BN¹¹⁺ at a bond length of 0.15: from a local energy fitted at a few configurations to a proof

An electron moves around two fixed nuclei on the z axis: A, of charge 7, at z = −0.075, and B, of charge 5, at z = 0.075. Its distances are a from A and b from B. E is the ground-state energy. In atomic units, without the constant Coulomb energy between A and B,
  H = −∇²/2 + V, with V = −7/a − 5/b.
A large variational calculation gives E ≈ −54.5674 (computed), and the continuum starts at 0. The task is to prove a lower bound without a basis set.

The configurations are |a − b| ≤ 0.15 ≤ a + b. Let c = (a² + b² − 0.0225)/(2ab), the cosine of the angle between the directions to A and B. The lowest state is unique and has no nodes, so it is a function of a and b. With Δ = ∇²,
  |∇a|² = 1, |∇b|² = 1, ∇a·∇b = c, Δa = 2/a, Δb = 2/b.

The local energy of φ = exp(−S) is
  W = Hφ/φ = V + ΔS/2 − |∇S|²/2.
For any state ψ of this form, integration by parts gives ⟨ψ|H − W|ψ⟩ = ∫|∇ψ − ψ∇φ/φ|²/2 ≥ 0, so E ≥ inf W (Barta's inequality). Here S must be finite inside the region. It may have cusps, but no kink across a surface, which would add a delta function to W. It is easy to choose the coefficients that maximize the lowest W on a sample of configurations, but that proves nothing, since the optimum tends to push W down wherever it is not sampled. So minimize W numerically to find a counterexample, a simple configuration where W is lower, add it to the sample, and optimize again. The coefficients are rounded one at a time, optimizing the rest again. Rounding can lower W a little. The final bound is a round number just below inf W, and its gap to E comes from the printed numbers. Where W can diverge, the constraint is that its leading coefficient is not negative. Limits are for ε → 0⁺.

Take S = αa + βb + γ ln(0.65 − a + b) + δ ln(0.1 + ab) + η(a − b)³, for which
  ∂S/∂a = α + 3η(a − b)² + δb/(0.1 + ab) − γ/(0.65 − a + b),
  ∂S/∂b = β − 3η(a − b)² + δa/(0.1 + ab) + γ/(0.65 − a + b),
  ΔS = 2α/a + 6η(a − b)²/a + 2β/b − 6η(a − b)²/b + 12η(a − b) − 12ηc(a − b) + 2δa/(b(0.1 + ab)) + 2δb/(a(0.1 + ab)) + 2δc/(0.1 + ab) − δa²/(0.1 + ab)² − δb²/(0.1 + ab)² − 2δabc/(0.1 + ab)² − 2γ/(a(0.65 − a + b)) + 2γ/(b(0.65 − a + b)) − 2γ/(0.65 − a + b)² + 2γc/(0.65 − a + b)².
The last three terms of S were picked by scanning about 35 simple ones, with constants sized from the variational wave function. That scan already optimized S over all configurations, and proved E ≥ −54.98 with
  S = 10.59a − 1.46b + 3.2 ln(0.65 − a + b) + 0.27 ln(0.1 + ab) + 2.3(a − b)³.
Here the coefficients are found again from a sample, and the known optimum's gap to E sets how finely to round, and when to stop.

Begin with a sample of typical configurations, drawn at random from the variational wave function and moved to the nearest points of a coarse grid:
  a = 0.175, b = 0.075 (on the side of B): W ≈ −106.7 + 5.714α + 13.33β + 12.28γ + 27.09δ + 0.05714η − (0.7071α + 0.3704β − 0.6122γ + 1.042δ + 0.0101η)² − (0.6023β + 1.095γ + 0.9318δ − 0.01807η)²
  a = 0.15, b = 0.2 (on the side of A): W ≈ −71.67 + 6.667α + 5β − 3.061γ + 18.12δ − 0.0875η − (0.7071α + 0.4714β − 0.3367γ + 1.632δ + 0.001768η)² − (0.527β + 0.7529γ + 0.6081δ − 0.003953η)²
  a = 0.25, b = 0.3 (on the side of A): W ≈ −44.67 + 4α + 3.333β − 1.224γ + 11.96δ − 0.035η − (0.7071α + 0.6128β − 0.1347γ + 2.088δ + 0.0007071η)² − (0.3528β + 0.504γ + 0.504δ − 0.002646η)²
  a = 0.35, b = 0.4 (on the side of A): W ≈ −32.5 + 2.857α + 2.5β − 0.656γ + 7.568δ − 0.01875η − (0.7071α + 0.6566β − 0.07215γ + 2.136δ + 0.0003788η)² − (0.2624β + 0.3749γ + 0.3827δ − 0.001968η)²
  a = 0.1, b = 0.15 (on the side of A): W ≈ −103.33 + 10α + 6.6667β − 6.1224γ + 20.132δ − 0.175η − (0.70711α + 0.2357β − 0.67344γ + 1.1273δ + 0.0035355η)² − (0.66667β + 0.95238γ + 0.57971δ − 0.005η)²
  a = 0.045, b = 0.145 (on the side of A): W ≈ −190.04 + 22.222α + 6.8966β − 22.137γ + 32.518δ − 0.11494η − (0.70711α + 0.029801β − 0.90307γ + 0.97509δ + 0.020319η)² − (0.70648β + 0.94197γ + 0.29844δ − 0.021194η)²

Round 1. The best coefficients for the sample are about η = −31, δ = 0.59, γ = 6.7, β = −7.02 and α = 15.019, and the lowest W in it is then −53.59. That is above the computed E, so W must be lower somewhere else.
A counterexample is a = ε, b = 0.15 + ε (at A), where
  εW → α − 5γ/4 + 3δ/2 + 27η/400 − 7.
With these coefficients that is −1.6, so W → −∞. Add it to the sample.

Round 2. The best coefficients for the sample are about η = −6.6, δ = 0.78, γ = 4.25, β = −4.066 and α = 11.59, and the lowest W in it is then −54.39. That is above the computed E, so W must be lower somewhere else.
A counterexample is a = 0.1, b = 0.05 (between A and B, on the side of B), where
  W ≈ −170 + 10α + 20β + 11.1γ + 14.2δ + 0.525η − (0.707α − 0.707β − 2.36γ − 0.337δ + 0.0106η)².
With these coefficients that is −81.1. Add it to the sample.

Round 3. The best coefficients for the sample are about η = 0, δ = 0.26, γ = 3.38, β = −1.68 and α = 10.836, and the lowest W in it is then −54.67.
A counterexample is a = 0.005, b = 0.155 (on the axis, on the side of A), where
  W ≈ −1432.26 + 200α + 6.45161β − 241.935γ + 316.599δ + 13.0645η − (0.707107α + 0.707107β + 1.12267δ)².
With these coefficients that is −57.10. Add it to the sample.

Round 4. The best coefficients for the sample are about η = 0.14, δ = 0.264, γ = 3.37, β = −1.673 and α = 10.821, and the lowest W in it is then −54.68.
A counterexample is a = 0.02, b = 0.17 (on the axis, on the side of A), where
  W ≈ −379.41 + 50α + 5.8824β − 55.147γ + 91.326δ + 2.9779η − (0.70711α + 0.70711β + 1.2993δ)².
With these coefficients that is −55.92. Add it to the sample.

Round 5. The best coefficients for the sample are about η = 0.45, δ = 0.267, γ = 3.38, β = −1.698 and α = 10.835, and the lowest W in it is then −54.69.
A counterexample is a = 0.13, b = 0.07 (on the side of B), where
  W ≈ −125.275 + 7.69231α + 14.2857β + 8.19204γ + 20.719δ + 0.302637η − (0.707107α − 0.0271964β − 1.24458γ + 0.421283δ + 0.00793047η)² − (0.706584β + 1.1976γ + 0.841942δ − 0.0076311η)².
With these coefficients that is −55.33. Add it to the sample.

Round 6. The best coefficients for the sample are about η = 1.04, δ = 0.253, γ = 3.25, β = −1.468 and α = 10.66, and the lowest W in it is then −54.74.
A counterexample is a = 0.1, b = 0.25 (on the axis, on the side of A), where
  W ≈ −90 + 10α + 4β − 7.5γ + 27.28δ + 0.405η − (0.7071α + 0.7071β + 1.98δ)².
With these coefficients that is −55.33. Add it to the sample.

Round 7. The best coefficients for the sample are about η = 1.82, δ = 0.27, γ = 3.25, β = −1.514 and α = 10.655, and the lowest W in it is then −54.78.
A counterexample is a = 0.2, b = 0.35 (on the axis, on the side of A), where
  W ≈ −49.286 + 5α + 2.8571β − 2.6786γ + 14.304δ + 0.14464η − (0.70711α + 0.70711β + 2.2877δ)².
With these coefficients that is −55.06. Add it to the sample.

Round 8. The best coefficients for the sample are about η = 3.1, δ = 0.31, γ = 3.2, β = −1.534 and α = 10.561, and the lowest W in it is then −54.86.
A counterexample is a = 0.05, b = 0.12 (on the side of A), where
  W ≈ −181.667 + 20α + 8.33333β − 19.0329γ + 21.667δ − 0.4445η − (0.707107α − 0.329983β − 1.4404γ + 0.644846δ + 0.0152452η)² − (0.625389β + 0.868596γ + 0.294995δ − 0.00919321η)².
With these coefficients that is −55.39. Add it to the sample.

Round 9. The best coefficients for the sample are about η = 2.4, δ = 0.27, γ = 3.26, β = −1.549 and α = 10.678, and the lowest W in it is then −54.87.
A counterexample is a = 0.07, b = 0.15 (on the side of A), where
  W ≈ −133.333 + 14.2857α + 6.66667β − 11.8757γ + 24.4046δ − 0.221714η − (0.707107α + 0.164992β − 0.742624γ + 1.06439δ + 0.0104086η)² − (0.687588β + 0.941902γ + 0.435576δ − 0.0132017η)².
With these coefficients that is −55.05. Add it to the sample.

Round 10. The best coefficients for the sample are about η = 2.1, δ = 0.25, γ = 3.37, β = −1.687 and α = 10.89, and the lowest W in it is then −54.92.
A counterexample is a = 0.16, b = 0.08 (on the side of B), where
  W ≈ −106.25 + 6.25α + 12.5β + 9.0292γ + 23.822δ + 0.18188η − (0.70711α + 0.2624β − 0.78018γ + 0.8737δ + 0.0085383η)² − (0.65662β + 1.152γ + 0.93137δ − 0.012607η)².
With these coefficients that is −55.06. Add it to the sample.

Round 11. The best coefficients for the sample are about η = 2.9, δ = 0.29, γ = 3.25, β = −1.578 and α = 10.679, and the lowest W in it is then −54.93.
A counterexample is a = 0.32, b = 0.2 (on the side of B), where
  W ≈ −46.875 + 3.125α + 5β + 3.3125γ + 14.403δ − 0.035438η − (0.70711α + 0.66236β − 0.084428γ + 2.1547δ + 0.0019331η)² − (0.24755β + 0.46707γ + 0.48302δ − 0.010694η)².
With these coefficients that is −55.17. Add it to the sample.

Round 12. The best coefficients for the sample are about η = 2.1, δ = 0.27, γ = 3.2, β = −1.457 and α = 10.584, and the lowest W in it is then −54.94.
A counterexample is a = 0.18, b = 0.31 (on the side of A), where
  W ≈ −55.018 + 5.5556α + 3.2258β − 3.0693γ + 16.047δ + 0.078978η − (0.70711α + 0.67162β − 0.04549γ + 2.1829δ + 0.0017989η)² − (0.22118β + 0.28356γ + 0.25553δ − 0.011214η)².
With these coefficients that is −54.98. Add it to the sample.

Round 13. The best coefficients for the sample are about η = 2.2, δ = 0.29, γ = 3.16, β = −1.436 and α = 10.502, and the lowest W in it is then −54.95.
A counterexample is a = 0.14, b = 0.05 (on the side of B), where
  W ≈ −150 + 7.1429α + 20β + 19.679γ + 28.291δ + 0.243η − (0.70711α − 0.020203β − 1.2988γ + 0.30399δ + 0.017674η)² − (0.70682β + 1.2622γ + 0.92481δ − 0.017176η)².
With these coefficients that is −55.14. Add it to the sample.

Round 14. The best coefficients for the sample are about η = 2.1, δ = 0.27, γ = 3.2, β = −1.46 and α = 10.582, and the lowest W in it is then −54.96.
A counterexample is a = 0.15, b = 0.06 (on the side of B), where
  W ≈ −130 + 6.6667α + 16.667β + 15.306γ + 27.19δ + 0.189η − (0.70711α + 0.14142β − 1.0102γ + 0.58385δ + 0.013746η)² − (0.69282β + 1.2372γ + 0.95342δ − 0.016836η)².
With these coefficients that is −55.01. Add it to the sample.

Round 15. The best coefficients for the sample are about η = 2.4, δ = 0.26, γ = 3.24, β = −1.509 and α = 10.67, and the lowest W in it is then −54.97.
No configuration is much lower now. With S = 10.67a − 1.509b + 3.24 ln(0.65 − a + b) + 0.26 ln(0.1 + ab) + 2.4(a − b)³, the inequality W ≥ −55, with its denominators cleared, was verified rigorously for all configurations by Bernstein subdivision. That proves E ≥ −55, which leaves a gap of 0.43 to the computed E. This bound is worse than the −54.98 that the scan had already proved. Without rounding, the lowest W in the sample could reach −54.97 (computed). So no coefficients can give more than about that, and the rest of the gap needs more terms.